Consistent marginals for the spin-1 Ising chain with single-ion anisotropy and a field along z

Each site n ∈ ℤ has a spin Sₙ of length 1 (ħ = 1), and

H = Σₙ [SˣₙSˣₙ₊₁ + 0.5 (Sᶻₙ)² − 1.5 Sᶻₙ].

Bound the ground-state energy per site, e, by requiring a cluster's density matrix to look translation invariant.

Gaps and percentages come from the printed, rounded numbers, unless stated otherwise.

On S₁S₂S₃, sharing each term equally among its copies gives

K = (1/2) (Sˣ₁Sˣ₂ + Sˣ₂Sˣ₃) + (1/6) [(Sᶻ₁)² + (Sᶻ₂)² + (Sᶻ₃)²] − (1/2) (Sᶻ₁ + Sᶻ₂ + Sᶻ₃),

whose translates add up to H. The sectors of K begin at −1.2539 for even parity of the number of steps down from all spins up and −1.209 for odd. So e ≥ −1.2539 (bounds are verified and rounded outwards). Averaged over translations, the true state has the same reduced density matrix (marginal) on S₁S₂ and S₂S₃, and minimizing ⟨K⟩ under that condition raises the bound to −1.2348. To see what matters, each row below requires one more operator to have the same mean on all its copies in the cluster. Each was picked for its gain and simplicity, from up to 13 tried at that step.

operator | copies' means in the previous optimal density matrix | e ≥ | part of the full gain so far | lost if only this row is dropped (from unrounded values)
Sᶻₙ | 0.74, 0.61, 0.74 | −1.2355 | 96% | 12%
(Sˣₙ)² | 0.759, 0.754, 0.759 | −1.2354 | 97% | 3%
(Sᶻₙ)² | 0.731, 0.735, 0.731 | −1.2348 | 100% | 3%

The multipliers of these conditions add terms that cancel between translates. Rounded, they give the certificate

K′ = 0.5 Sˣ₁Sˣ₂ + 0.5 Sˣ₂Sˣ₃ + 0.05 (Sᶻ₁)² + 0.4 (Sᶻ₂)² + 0.05 (Sᶻ₃)² − 0.2 Sᶻ₁ − 1.1 Sᶻ₂ − 0.2 Sᶻ₃ + 0.1 (Sˣ₁)² − 0.2 (Sˣ₂)² + 0.1 (Sˣ₃)².

The sectors of K′ begin at −1.23564 for even parity and −1.212 for odd. So e ≥ −1.2357. The last row's −1.2348 uses the multipliers before rounding, in a separate certificate.

On S₁…S₄, equal shares give −1.2452, and equal marginals on S₁S₂S₃ and S₂S₃S₄ give −1.2235.

operator | copies' means in the previous optimal density matrix | e ≥ | part of the full gain so far | lost if only this row is dropped (from unrounded values)
Sᶻₙ | 0.76, 0.60, 0.60, 0.76 | −1.2261 | 88% | 13%
SˣₙSˣₙ₊₁ | −0.592, −0.568, −0.592 | −1.2246 | 95% | 10%
(Sᶻₙ)² | 0.702, 0.714, 0.714, 0.702 | −1.2241 | 97% | 4%
(Sˣₙ)² | 0.773, 0.768, 0.768, 0.773 | −1.2236 | 99.5% | 2%

Rounded, the multipliers of these conditions give

K″ = 0.24 Sˣ₁Sˣ₂ + 0.52 Sˣ₂Sˣ₃ + 0.24 Sˣ₃Sˣ₄ + 0.26 (Sᶻ₂)² + 0.24 (Sᶻ₃)² − 0.08 Sᶻ₁ − 0.68 Sᶻ₂ − 0.66 Sᶻ₃ − 0.08 Sᶻ₄ + 0.08 (Sˣ₁)² − 0.08 (Sˣ₂)² − 0.08 (Sˣ₃)² + 0.08 (Sˣ₄)².

The sectors of K″ begin at −1.22405 for even parity and −1.211 for odd. So e ≥ −1.2241. The last row's −1.2236 uses the multipliers before rounding, and the full −1.2235 uses all the conditions, in separate certificates.

Matrix-product states of bond dimension χ give e ≤ −1.2144 (χ = 2) and −1.2146 (χ = 4 to 32). The best product state found has −1.20594, so the correlation energy is about 0.00866. The table's three lower bounds impose no condition, equal means for the terms of H, and equal marginals. The gap from the third to −1.2146 is given relative to the correlation energy.

cluster | states | no condition | terms of H | marginals | gap | time
S₁S₂ | 9 | −1.274 | −1.274 | −1.274 | 686% | 0.01 s
S₁S₂S₃ | 27 | −1.2539 | −1.2355 | −1.2348 | 233% | 0.02 s
S₁…S₄ | 81 | −1.2452 | −1.2241 | −1.2235 | 103% | 0.04 s
S₁…S₅ | 243 | −1.240 | −1.2195 | −1.2191 | 52% | 1 s

Hence −1.2191 ≤ e ≤ −1.2146. The lower bound comes from the marginals on S₁…S₅, by a separate certificate that is not printed. On S₁…S₅, operators outside H close 8% of the gap left at −1.2195.

uncertified mean | optimum on 3 spins | on 5 | trial state
SˣₙSˣₙ₊₁ | −0.574 | −0.599 | −0.623
(Sᶻₙ)² | 0.734 | 0.700 | 0.677
Sᶻₙ | 0.685 | 0.647 | 0.620
(Sˣₙ)² | 0.757 | 0.777 | 0.792

The optimum has entropy under 0.01 bits on S₁S₂S₃ but 0.86 on S₁S₂, a drop that no translation-invariant state can have. On S₁…S₅ the drop is 0.91 bits.

With coefficient g on O = Sᶻₙ, equal marginals within S₁…S₄ and freshly optimized trial states with χ ≤ 16 give:

g | e ≥ | e ≤ | product state | gap | ⟨O⟩ at the optimum | in the trial state
−0.375 | −0.793204 | −0.793106 | −0.792981 | 78% | 0.146 | 0.146
−0.75 | −0.875754 | −0.875751 | −0.875188 | 0.53% | 0.295 | 0.295
−1.5 | −1.2235 | −1.2146 | −1.20594 | 103% | 0.661 | 0.620
−2.25 | −1.8414 | −1.8325 | −1.7630 | 13% | 0.923 | 0.938
−3 | −2.5565 | −2.5536 | −2.5000 | 5.4% | 0.972 | 0.976